Three-index conditions on a few orbitals: doublet FeCH, (11e, 9o)

The model geometry, chosen for the doublet, is linear, with these bond lengths in Å: Fe–C 1.59; C–H 1.11. H is the Coulomb Hamiltonian of 11 electrons in the 9 natural orbitals of a ²A₂ CASSCF/cc-pVDZ solution, with 11 inner orbitals (7 a₁, 2 b₁, 2 b₂) kept full. This finite model is defined by its integrals in double precision, and its lower bounds say nothing about the continuum.

Orbitals (C2v labels; main atomic weights):
1 (a₁): Fe 3dδ
2 (a₁): σ(Fe–C); C 2s 36%, C 2p 32%, Fe 4s 28%
3 (a₁): σ on Fe; Fe 3d 73%, Fe 4s 19%
4 (b₁), 5 (b₂): π(Fe–C); Fe 3d 55%, C 2p 44%
6 (a₂): Fe 3dδ
7 (b₁), 8 (b₂): π*(Fe–C); C 2p 54%, Fe 3d 44%
9 (a₁): σ*(Fe–C); Fe 4s 48%, Fe 3d 25%

The determinant Φ with occupations |222221000⟩ and unpaired spins up lies at −1300.4869 hartree. E is H's lowest doublet eigenvalue, in millihartree (mEh) from there, and −E will be called the correlation energy. On which orbitals must T1 and T2′ be imposed to mend the DQG lower bound?

Energy bounds are rounded outwards (lower ones down, upper ones up). The gaps and percentages that follow come from the printed numbers.

⟨H⟩ is linear in the one- and two-electron density matrices (the moments), so its minimum under conditions that every state obeys is a lower bound, here certified in interval arithmetic. The minimizing moments are called the optimum. With annihilators a, occupations n = a†a and their total N, ⟨B†B⟩ ≥ 0 for any linear combination B of monomials aa (D), a†a† (Q) or a†a (G). For aaa (T1) or a†aa (T2), the three-electron terms cancel in ⟨B†B + BB†⟩ ≥ 0. T2′ is ⟨B†B + CC†⟩ ≥ 0, where C is of type a†aa and B adds single annihilators to it. The moments are averaged over the doublet (Ψ's below, too), and obey the sum rules ⟨S²⟩ = 3/4 and ⟨X(N − 11)⟩ = 0 for X = 1 or a†a.

Full CI (1,488 ²A₂ functions) gives a state Ψ with the leading weights |222221000⟩ 0.700, |222021200⟩ 0.046, |222201020⟩ 0.046, |222111110⟩ 0.040, |222121100⟩ 0.028, |222211010⟩ 0.028 and occupations 1.991, 1.984, 1.896, 1.756, 1.756, 1.000, 0.249, 0.249, 0.118. Another doublet lies only about 5.7 mEh higher, so an optimum may resemble a mixture of states more than Ψ. Ψ proves E ≤ −302.88 and is numerically exact, so a lower bound's gap to that is its own slack. DQG gives E ≥ −357.4 in 0.2 s, a gap of 54.52 mEh, or 18% of the correlation energy.

Restricted to k orbitals, T1 and T2′ are matrices with one row for each operator, or k(2k² − k + 1) spin-adapted rows. The DQG optimum, with (uncertified) occupations 1.566, 1.963, 1.857, 1.758, 1.758, 1.285, 0.336, 0.336, 0.143, violates them by over 10⁻⁵ on 11 of the 36 pairs, 54 of the 84 triples and 117 of the 126 quadruples of orbitals. An eigenvalue is the least value of a condition's mean square over B with coefficients of norm 1. Each line below adds the conditions on one of the most violated sets to DQG, or on all sets of a size at once, as separate matrices.
orbitals | rows | lowest eigenvalue | E ≥ | DQG gap closed
{2,3} | 14 | −0.0093 | −357.0 | 0.7%
{4,7} | 14 | −0.0064 | −357.3 | 0.2%
{1,3,9} | 48 | −0.019 | −356.9 | 0.9%
{2,3,9} | 48 | −0.017 | −355.7 | 3.1%
{1,4,7} | 48 | −0.014 | −357.2 | 0.4%
{1,4,6,7} | 116 | −0.027 | −356.3 | 2.0%
{1,5,6,8} | 116 | −0.027 | −356.3 | 2.0%
{1,3,7,9} | 116 | −0.020 | −356.7 | 1.3%
{1,3,8,9} | 116 | −0.020 | −356.7 | 1.3%
all pairs | 504 | – | −356.9 | 0.9%
all triples | 4032 | – | −353.9 | 6.4%

Now grow the best of those quadruples, 1 [Fe 3dδ], 4 [π(Fe–C)], 6 [Fe 3dδ] and 7 [π*(Fe–C)], by adding each time the orbital that exposes the lowest eigenvalue. The DQG optimum violates T1 on the set. For B = a₇↓a₇↑a₄↑ (braces are anticommutators), {B†, B} = n₄↑n₇↑n₇↓ + (1−n₄↑)(1−n₇↑)(1−n₇↓) = 1 − n₄↑ − n₇↑ − n₇↓ + n₄↑n₇↑ + n₄↑n₇↓ + n₇↑n₇↓ has the mean 0.004 in Ψ, but −0.006 in that optimum.
The DQG optimum violates T2′ on the set. Take B₁ = a†₆↓a₆↑a₄↑, B₂ = a†₁↓a₄↑a₁↑ and B₃ = a†₄↓a₇↑a₄↑.
rounded mean of | Ψ | DQG
{B₁†, B₁} = n₄↑n₆↑(1−n₆↓) + (1−n₄↑)(1−n₆↑)n₆↓ = n₆↓ + n₄↑n₆↑ − n₄↑n₆↓ − n₆↑n₆↓ | 0.485 | 0.341
{B₂†, B₂} = n₁↑(1−n₁↓)n₄↑ + (1−n₁↑)n₁↓(1−n₄↑) | 0.002 | 0.200
{B₃†, B₃} = n₄↑(1−n₄↓)n₇↑ + (1−n₄↑)n₄↓(1−n₇↑) | 0.041 | 0.031
{B₁†, B₂} = −[n₄↑ + (1−n₄↑)]a†₁↓a†₆↑a₆↓a₁↑ = −a†₁↓a†₆↑a₆↓a₁↑ | 0.000 | −0.012
{B₁†, B₃} = −[n₄↑ + (1−n₄↑)]a†₄↓a†₆↑a₇↑a₆↓ = −a†₄↓a†₆↑a₇↑a₆↓ | 0.095 | 0.089
{B₂†, B₃} = −[n₄↑ + (1−n₄↑)]a†₁↑a†₄↓a₇↑a₁↓ = −a†₁↑a†₄↓a₇↑a₁↓ | 0.000 | −0.056
For B = B₁ − B₂ − 4B₃, the last column gives ⟨B†B + BB†⟩ = 0.341 + 0.200 + 16×0.031 + 2×0.012 − 8×0.089 − 8×0.056 = −0.099, against 0.383 in Ψ. With 116 rows on {1,4,6,7} (0.3 s), E ≥ −356.3: 2.0% of the DQG gap is closed.

Adding orbital 2, 3, 5, 8 or 9 would expose an eigenvalue of −0.0072, −0.017, −0.020, −0.032 or −0.0061, so 8 [π*(Fe–C)] is next. The previous optimum violates T1 on the enlarged set. Take B₁ = a₆↑a₄↑a₁↑ and B₂ = a₈↑a₇↑a₄↑.
rounded mean of | Ψ | optimum
{B₁†, B₁} = n₁↑n₄↑n₆↑ + (1−n₁↑)(1−n₄↑)(1−n₆↑) = 1 − n₁↑ − n₄↑ − n₆↑ + n₁↑n₄↑ + n₁↑n₆↑ + n₄↑n₆↑ | 0.431 | 0.392
{B₂†, B₂} = n₄↑n₇↑n₈↑ + (1−n₄↑)(1−n₇↑)(1−n₈↑) | 0.014 | −0.003
{B₁†, B₂} = −[n₄↑ + (1−n₄↑)]a†₁↑a†₆↑a₈↑a₇↑ = −a†₁↑a†₆↑a₈↑a₇↑ | 0.010 | 0.076
The last column's −0.003 for B₂ is already impossible, and the cross term makes it worse. For B = B₁ − 4B₂, ⟨B†B + BB†⟩ = 0.392 − 16×0.003 − 8×0.076 = −0.264, against 0.575 in Ψ.
The previous optimum violates T2′ on the enlarged set. Take B₁ = a†₈↑a₄↑a₁↑, B₂ = a†₆↓a₄↓a₄↑, B₃ = a†₁↑a₈↑a₄↑ and B₄ = a†₆↑a₇↑a₄↑, with {B₁†, B₃} = 0.
rounded mean of | Ψ | optimum
{B₁†, B₁} = n₁↑n₄↑(1−n₈↑) + (1−n₁↑)(1−n₄↑)n₈↑ = n₈↑ + n₁↑n₄↑ − n₁↑n₈↑ − n₄↑n₈↑ | 0.7831 | 0.6034
{B₂†, B₂} = n₄↑n₄↓(1−n₆↓) + (1−n₄↑)(1−n₄↓)n₆↓ | 0.4494 | 0.3616
{B₃†, B₃} = (1−n₁↑)n₄↑n₈↑ + n₁↑(1−n₄↑)(1−n₈↑) | 0.0926 | 0.1268
{B₄†, B₄} = n₄↑(1−n₆↑)n₇↑ + (1−n₄↑)n₆↑(1−n₇↑) | 0.0344 | 0.0274
{B₁†, B₂} = [n₄↑ + (1−n₄↑)]a†₁↑a†₆↓a₈↑a₄↓ = a†₁↑a†₆↓a₈↑a₄↓ | 0.0021 | 0.0089
{B₁†, B₄} = [n₄↑ + (1−n₄↑)]a†₁↑a†₆↑a₈↑a₇↑ = a†₁↑a†₆↑a₈↑a₇↑ | −0.0102 | −0.0763
{B₂†, B₃} = −[n₄↑ + (1−n₄↑)]a†₁↑a†₄↓a₈↑a₆↓ = −a†₁↑a†₄↓a₈↑a₆↓ | 0.0062 | 0.0098
{B₂†, B₄} = [n₄↑ + (1−n₄↑)]a†₄↓a†₆↑a₇↑a₆↓ = a†₄↓a†₆↑a₇↑a₆↓ | −0.0952 | −0.0791
{B₃†, B₄} = −[n₄↑ + (1−n₄↑)]a†₆↑a†₈↑a₇↑a₁↑ = −a†₆↑a†₈↑a₇↑a₁↑ | −0.0020 | −0.0287
For B = B₁ + 2B₂ + 2B₃ + 8B₄, the last column gives ⟨B†B + BB†⟩ = 0.6034 + 4×0.3616 + 4×0.1268 + 64×0.0274 + 4×0.0089 − 16×0.0763 + 8×0.0098 − 32×0.0791 − 32×0.0287 = −0.2458, against 1.9371 in Ψ. With 230 rows on {1,4,6,7,8} (0.3 s), E ≥ −355.2: 4.0% of the DQG gap is closed.

Adding orbital 2, 3, 5 or 9 would expose an eigenvalue of −0.011, −0.029, −0.044 or −0.018, so 5 [π(Fe–C)] is next. The previous optimum violates T1 on the enlarged set. Take B₁ = a₈↓a₈↑a₄↑ and B₂ = a₈↓a₇↑a₅↑.
rounded mean of | Ψ | optimum
{B₁†, B₁} = n₄↑n₈↑n₈↓ + (1−n₄↑)(1−n₈↑)(1−n₈↓) = 1 − n₄↑ − n₈↑ − n₈↓ + n₄↑n₈↑ + n₄↑n₈↓ + n₈↑n₈↓ | 0.128 | 0.165
{B₂†, B₂} = n₅↑n₇↑n₈↓ + (1−n₅↑)(1−n₇↑)(1−n₈↓) | 0.043 | 0.033
{B₁†, B₂} = [n₈↓ + (1−n₈↓)]a†₄↑a†₈↑a₇↑a₅↑ = a†₄↑a†₈↑a₇↑a₅↑ | 0.066 | 0.091
In the last column the cross term's size exceeds the Cauchy–Schwarz limit √(0.165×0.033) = 0.074. For B = B₁ − 2B₂, ⟨B†B + BB†⟩ = 0.165 + 4×0.033 − 4×0.091 = −0.067, against 0.036 in Ψ.
The previous optimum violates T2′ on the enlarged set. For B = a†₄↓a₈↑a₅↑, {B†, B} = (1−n₄↓)n₅↑n₈↑ + n₄↓(1−n₅↑)(1−n₈↑) = n₄↓ − n₄↓n₅↑ − n₄↓n₈↑ + n₅↑n₈↑ has the mean 0.016 in Ψ, but −0.009 in that optimum. With 402 rows on {1,4,5,6,7,8} (0.5 s), E ≥ −347.3: 19% of the DQG gap is closed.

Adding orbital 2, 3 or 9 would expose an eigenvalue of −0.015, −0.043 or −0.029, so 3 [σ on Fe] is next. With 644 rows on {1,3,4,5,6,7,8} (0.9 s), E ≥ −342.7: 27% of the DQG gap is closed.

Adding orbital 2 or 9 would expose an eigenvalue of −0.026 or −0.042, so 9 [σ*(Fe–C)] is next. With 968 rows on {1,3,4,5,6,7,8,9} (1.8 s), E ≥ −328.5: 53% of the DQG gap is closed.

Orbital 2 [σ(Fe–C)] comes last. With 1,386 rows on {1,2,3,4,5,6,7,8,9} (3.9 s), E ≥ −311.31: 85% of the DQG gap is closed, and 8.43 mEh (2.8% of the correlation energy) is left.

So 8 of the 9 orbitals, with 70% of the rows, bring 63% of what all 9 gain.